From DQ towards DQG, one inequality at a time: H₂NSH⁺ with N–H1 at 1.7 Å, (5e, 5o)

The model geometry is planar Cs, with these bond lengths in Å: N–S 1.63; N–H1 1.02; N–H2 1.02; S–H3 1.35. Angles: H1–N–S 118°, H2–N–S 124°, H3–S–N 97°. Dihedral: H1–N–S–H3 180°. From there N–H1 is set to 1.7 Å, the pieces moving rigidly. H is the Coulomb Hamiltonian of 5 electrons in the 5 natural orbitals of a ²A″ CASSCF/cc-pVDZ solution, with 10 inner orbitals (8 a′, 2 a″) kept full. This finite model is defined by its integrals in double precision, and its lower bounds say nothing about the continuum.

Orbitals (Cs labels; main atomic weights):
1 (a′): σ(N–H2); N 2p 44%, H2 1s 33%
2 (a′): σ(N–H1); N 2p 54%, H1 1s 32%
3 (a″): π*(N–S); N 2p 67%, S 3p 32%
4 (a′): σ*(N–H1); H1 1s 64%, N 2p 25%
5 (a′): σ*(N–H2); H2 1s 61%, N 2p 23%

The determinant Φ with occupations |22100⟩ and unpaired spins up lies at −453.2755 hartree. E is H's lowest doublet eigenvalue, in millihartree (mEh) from there, and −E will be called the correlation energy. Starting from the DQ lower bound, how much does each short violated inequality of type G buy?

Energy bounds are rounded outwards (lower ones down, upper ones up). The gaps and percentages that follow come from the printed numbers.

⟨H⟩ is linear in the one- and two-electron density matrices (the moments), so its minimum under conditions that every state obeys is a lower bound, here certified in interval arithmetic. The minimizing moments are called the optimum. With annihilators a, occupations n = a†a and their total N, ⟨B†B⟩ ≥ 0 for any linear combination B of monomials aa (D), a†a† (Q) or a†a (G). With S_z = S = 1/2, the sum rules are ⟨X(N↑ − 3)⟩ = ⟨X(N↓ − 2)⟩ = ⟨XS₊⟩ = 0 for X = 1 or a†a.

Full CI (35 ²A″ functions) gives a state Ψ with the leading weights |22100⟩ 0.931, |20120⟩ 0.047, |21110⟩ 0.011, |02102⟩ 0.0064, |11111⟩ 0.0026, |12101⟩ 0.0011 and occupations 1.981, 1.892, 1.000, 0.108, 0.019. Ψ proves E ≤ −68.955 and is numerically exact, so a lower bound's gap to that is its own slack. DQ gives E ≥ −136.5, a gap of 98% of the correlation energy, and DQG gives E ≥ −70.798 (2.7%, in 0.1 s). Each step below finds a few monomials that expose a violation in the last optimum, imposes the condition on all their combinations (a small block of its matrix), and minimizes again. Progress is given as a share of the way from DQ to DQG. Moments are uncertified, and those of the DQ optimum include the occupations 1.925, 1.893, 1.000, 0.107, 0.075.

Step 1. The optimum violates G on orbitals 1 [σ(N–H2)], 2 [σ(N–H1)], 4 [σ*(N–H1)] and 5 [σ*(N–H2)]. Take B₁ = a†₄↓a₂↓, B₂ = a†₂↑a₄↑ and B₃ = a†₁↓a₅↓.
rounded mean of | Ψ | DQ
B₁†B₁ = n₂↓(1−n₄↓) = n₂↓ − n₂↓n₄↓ | 0.942 | 0.939
B₂†B₂ = (1−n₂↑)n₄↑ = n₄↑ − n₂↑n₄↑ | 0.050 | 0.047
B₃†B₃ = (1−n₁↓)n₅↓ = n₅↓ − n₁↓n₅↓ | 0.009 | 0.035
B₁†B₂ = a†₂↓a₄↓a†₂↑a₄↑ = a†₂↑a†₂↓a₄↓a₄↑ | −0.210 | −0.225
B₁†B₃ = a†₂↓a₄↓a†₁↓a₅↓ = −a†₁↓a†₂↓a₅↓a₄↓ | 0.018 | 0.177
B₂†B₃ = a†₄↑a₂↑a†₁↓a₅↓ = −a†₁↓a†₄↑a₅↓a₂↑ | −0.005 | 0.003
For B = B₁ + 2B₂ − 2B₃, the last column gives ⟨B†B⟩ = 0.939 + 4×0.047 + 4×0.035 − 4×0.225 − 4×0.177 − 8×0.003 = −0.365, against 0.306 in Ψ. Then E ≥ −127.3, up by 9.2, and 14% of the way.

Step 2. The optimum violates G on orbitals 1 [σ(N–H2)], 2 [σ(N–H1)], 4 [σ*(N–H1)] and 5 [σ*(N–H2)]. Take B₁ = a†₄↑a₂↑, B₂ = a†₂↓a₄↓ and B₃ = a†₁↓a₅↓.
rounded mean of | Ψ | after step 1
B₁†B₁ = n₂↑(1−n₄↑) = n₂↑ − n₂↑n₄↑ | 0.942 | 0.937
B₂†B₂ = (1−n₂↓)n₄↓ = n₄↓ − n₂↓n₄↓ | 0.050 | 0.054
B₃†B₃ = (1−n₁↓)n₅↓ = n₅↓ − n₁↓n₅↓ | 0.009 | 0.033
B₁†B₂ = a†₂↑a₄↑a†₂↓a₄↓ = a†₂↑a†₂↓a₄↓a₄↑ | −0.210 | −0.203
B₁†B₃ = a†₂↑a₄↑a†₁↓a₅↓ = −a†₁↓a†₂↑a₅↓a₄↑ | 0.029 | 0.191
B₂†B₃ = a†₄↓a₂↓a†₁↓a₅↓ = −a†₁↓a†₄↓a₅↓a₂↓ | −0.009 | 0.026
For B = B₁ + 2B₂ − 2B₃, the last column gives ⟨B†B⟩ = 0.937 + 4×0.054 + 4×0.033 − 4×0.203 − 4×0.191 − 8×0.026 = −0.499, against 0.294 in Ψ. Then E ≥ −120.8, up by 6.5, and 24% of the way.

Step 3. The optimum violates G on orbitals 1 [σ(N–H2)], 2 [σ(N–H1)], 4 [σ*(N–H1)] and 5 [σ*(N–H2)]. Take B₁ = a†₄↑a₂↑, B₂ = a†₂↓a₄↓ and B₃ = a†₁↑a₅↑.
rounded mean of | Ψ | after step 2
B₁†B₁ = n₂↑(1−n₄↑) = n₂↑ − n₂↑n₄↑ | 0.942 | 0.946
B₂†B₂ = (1−n₂↓)n₄↓ = n₄↓ − n₂↓n₄↓ | 0.050 | 0.049
B₃†B₃ = (1−n₁↑)n₅↑ = n₅↑ − n₁↑n₅↑ | 0.009 | 0.031
B₁†B₂ = a†₂↑a₄↑a†₂↓a₄↓ = a†₂↑a†₂↓a₄↓a₄↑ | −0.210 | −0.189
B₁†B₃ = a†₂↑a₄↑a†₁↑a₅↑ = −a†₁↑a†₂↑a₅↑a₄↑ | 0.017 | 0.167
B₂†B₃ = a†₄↓a₂↓a†₁↑a₅↑ = −a†₁↑a†₄↓a₅↑a₂↓ | −0.005 | 0.004
For B = B₁ + 2B₂ − 2B₃, the last column gives ⟨B†B⟩ = 0.946 + 4×0.049 + 4×0.031 − 4×0.189 − 4×0.167 − 8×0.004 = −0.190, against 0.310 in Ψ. Then E ≥ −115.2, up by 5.6, and 32% of the way.

Step 4. The optimum violates G on orbitals 1 [σ(N–H2)], 2 [σ(N–H1)], 4 [σ*(N–H1)] and 5 [σ*(N–H2)]. Take B₁ = a†₄↓a₂↓, B₂ = a†₂↑a₄↑ and B₃ = a†₁↑a₅↑.
rounded mean of | Ψ | after step 3
B₁†B₁ = n₂↓(1−n₄↓) = n₂↓ − n₂↓n₄↓ | 0.942 | 0.943
B₂†B₂ = (1−n₂↑)n₄↑ = n₄↑ − n₂↑n₄↑ | 0.050 | 0.049
B₃†B₃ = (1−n₁↑)n₅↑ = n₅↑ − n₁↑n₅↑ | 0.009 | 0.030
B₁†B₂ = a†₂↓a₄↓a†₂↑a₄↑ = a†₂↑a†₂↓a₄↓a₄↑ | −0.210 | −0.176
B₁†B₃ = a†₂↓a₄↓a†₁↑a₅↑ = −a†₁↑a†₂↓a₅↑a₄↓ | 0.029 | 0.173
B₂†B₃ = a†₄↑a₂↑a†₁↑a₅↑ = −a†₁↑a†₄↑a₅↑a₂↑ | −0.009 | 0.018
For B = B₁ + 2B₂ − 2B₃, the last column gives ⟨B†B⟩ = 0.943 + 4×0.049 + 4×0.030 − 4×0.176 − 4×0.173 − 8×0.018 = −0.281, against 0.294 in Ψ. Then E ≥ −111.4, up by 3.8, and 38% of the way.

Step 5. The optimum violates G on orbitals 1 [σ(N–H2)], 2 [σ(N–H1)], 4 [σ*(N–H1)] and 5 [σ*(N–H2)]. Take B₁ = a†₅↑a₁↑, B₂ = a†₄↑a₂↑ and B₃ = a†₁↓a₅↓.
rounded mean of | Ψ | after step 4
B₁†B₁ = n₁↑(1−n₅↑) = n₁↑ − n₁↑n₅↑ | 0.990 | 0.967
B₂†B₂ = n₂↑(1−n₄↑) = n₂↑ − n₂↑n₄↑ | 0.942 | 0.946
B₃†B₃ = (1−n₁↓)n₅↓ = n₅↓ − n₁↓n₅↓ | 0.009 | 0.030
B₁†B₂ = a†₁↑a₅↑a†₄↑a₂↑ = −a†₁↑a†₄↑a₅↑a₂↑ | −0.009 | −0.013
B₁†B₃ = a†₁↑a₅↑a†₁↓a₅↓ = a†₁↑a†₁↓a₅↓a₅↑ | −0.083 | −0.164
B₂†B₃ = a†₂↑a₄↑a†₁↓a₅↓ = −a†₁↓a†₂↑a₅↓a₄↑ | 0.029 | 0.151
For B = B₁ − B₂ + 5B₃, the last column gives ⟨B†B⟩ = 0.967 + 0.946 + 25×0.030 + 2×0.013 − 10×0.164 − 10×0.151 = −0.461, against 1.055 in Ψ. Then E ≥ −107.1, up by 4.3, and 45% of the way.

Step 6. The optimum violates G on orbitals 1 [σ(N–H2)], 2 [σ(N–H1)], 4 [σ*(N–H1)] and 5 [σ*(N–H2)]. Take B₁ = a†₄↓a₂↓, B₂ = a†₁↓a₅↓ and B₃ = a†₁↑a₅↑.
rounded mean of | Ψ | after step 5
B₁†B₁ = n₂↓(1−n₄↓) = n₂↓ − n₂↓n₄↓ | 0.942 | 0.946
B₂†B₂ = (1−n₁↓)n₅↓ = n₅↓ − n₁↓n₅↓ | 0.009 | 0.031
B₃†B₃ = (1−n₁↑)n₅↑ = n₅↑ − n₁↑n₅↑ | 0.009 | 0.030
B₁†B₂ = a†₂↓a₄↓a†₁↓a₅↓ = −a†₁↓a†₂↓a₅↓a₄↓ | 0.018 | 0.156
B₁†B₃ = a†₂↓a₄↓a†₁↑a₅↑ = −a†₁↑a†₂↓a₅↑a₄↓ | 0.029 | 0.147
B₂†B₃ = a†₅↓a₁↓a†₁↑a₅↑ = −a†₁↑a†₅↓a₅↑a₁↓ | 0.001 | −0.001
For B = B₁ − 3B₂ − 3B₃, the last column gives ⟨B†B⟩ = 0.946 + 9×0.031 + 9×0.030 − 6×0.156 − 6×0.147 − 18×0.001 = −0.341, against 0.840 in Ψ. Then E ≥ −104.9, up by 2.2, and 48% of the way.

Step 7. The optimum violates G on orbitals 3 [π*(N–S)] and 4 [σ*(N–H1)]. For B = a†₄↑a₃↓, B†B = n₃↓(1−n₄↑) = n₃↓ − n₃↓n₄↑ has the mean 0.001 in Ψ, but −0.007 in that optimum. Then E ≥ −104.5, up by 0.4, and 49% of the way.

Step 8. The optimum violates G on orbitals 4 [σ*(N–H1)] and 5 [σ*(N–H2)]. Take B₁ = a†₄↓a₅↓ and B₂ = a†₄↑a₅↑.
rounded mean of | Ψ | after step 7
B₁†B₁ = (1−n₄↓)n₅↓ = n₅↓ − n₄↓n₅↓ | 0.008 | 0.009
B₂†B₂ = (1−n₄↑)n₅↑ = n₅↑ − n₄↑n₅↑ | 0.009 | 0.001
B₁†B₂ = a†₅↓a₄↓a†₄↑a₅↑ = −a†₄↑a†₅↓a₅↑a₄↓ | 0.001 | 0.014
In the last column the cross term's size exceeds the Cauchy–Schwarz limit √(0.009×0.001) = 0.003. For B = B₁ − B₂, ⟨B†B⟩ = 0.009 + 0.001 − 2×0.014 = −0.018, against 0.015 in Ψ. Then E ≥ −104.1, up by 0.4, and 49% of the way.

Step 9. The optimum violates G on orbitals 1 [σ(N–H2)] and 2 [σ(N–H1)]. Take B₁ = a†₂↑a₂↓ and B₂ = a†₁↑a₁↓.
rounded mean of | Ψ | after step 8
B₁†B₁ = (1−n₂↑)n₂↓ = n₂↓ − n₂↑n₂↓ | 0.003 | 0.008
B₂†B₂ = (1−n₁↑)n₁↓ = n₁↓ − n₁↑n₁↓ | 0.002 | 0.002
B₁†B₂ = a†₂↓a₂↑a†₁↑a₁↓ = a†₁↑a†₂↓a₂↑a₁↓ | −0.001 | −0.014
In the last column the cross term's size exceeds the Cauchy–Schwarz limit √(0.008×0.002) = 0.004. For B = B₁ + B₂, ⟨B†B⟩ = 0.008 + 0.002 − 2×0.014 = −0.018, against 0.003 in Ψ. Then E ≥ −103.3, up by 0.8, and 51% of the way.

Step 10. The optimum violates G on orbitals 1 [σ(N–H2)], 2 [σ(N–H1)], 4 [σ*(N–H1)] and 5 [σ*(N–H2)]. Take B₁ = a†₅↓a₁↓, B₂ = a†₄↑a₂↑ and B₃ = a†₁↑a₅↑.
rounded mean of | Ψ | after step 9
B₁†B₁ = n₁↓(1−n₅↓) = n₁↓ − n₁↓n₅↓ | 0.990 | 0.970
B₂†B₂ = n₂↑(1−n₄↑) = n₂↑ − n₂↑n₄↑ | 0.942 | 0.945
B₃†B₃ = (1−n₁↑)n₅↑ = n₅↑ − n₁↑n₅↑ | 0.009 | 0.028
B₁†B₂ = a†₁↓a₅↓a†₄↑a₂↑ = −a†₁↓a†₄↑a₅↓a₂↑ | −0.005 | −0.007
B₁†B₃ = a†₁↓a₅↓a†₁↑a₅↑ = a†₁↑a†₁↓a₅↓a₅↑ | −0.083 | −0.138
B₂†B₃ = a†₂↑a₄↑a†₁↑a₅↑ = −a†₁↑a†₂↑a₅↑a₄↑ | 0.017 | 0.138
For B = B₁ − B₂ + 6B₃, the last column gives ⟨B†B⟩ = 0.970 + 0.945 + 36×0.028 + 2×0.007 − 12×0.138 − 12×0.138 = −0.375, against 1.066 in Ψ. Then E ≥ −101.5, up by 1.8, and 53% of the way.

Some later steps, taken in the same way:
step | type | the block's lowest eigenvalue | E ≥ | of the way | gap over −E
15 | G | −0.0043 | −100.5 | 55% | 46%
20 | G | −0.0032 | −100.2 | 55% | 45%
30 | G | −0.0017 | −99.6 | 56% | 44%
40 | G | −0.00034 | −99.5 | 56% | 44%

At step 10, withdrawing the block of step 1, 2, 3, 4, 5, 6, 7, 8, 9 or 10 would cost 3.7, 2.6, 3.2, 2.9, 3.9, 3.7, 0.6, under 0.1, 0.6 or 1.8 mEh. After step 40, the whole matrix still has an eigenvalue of −0.10 in G.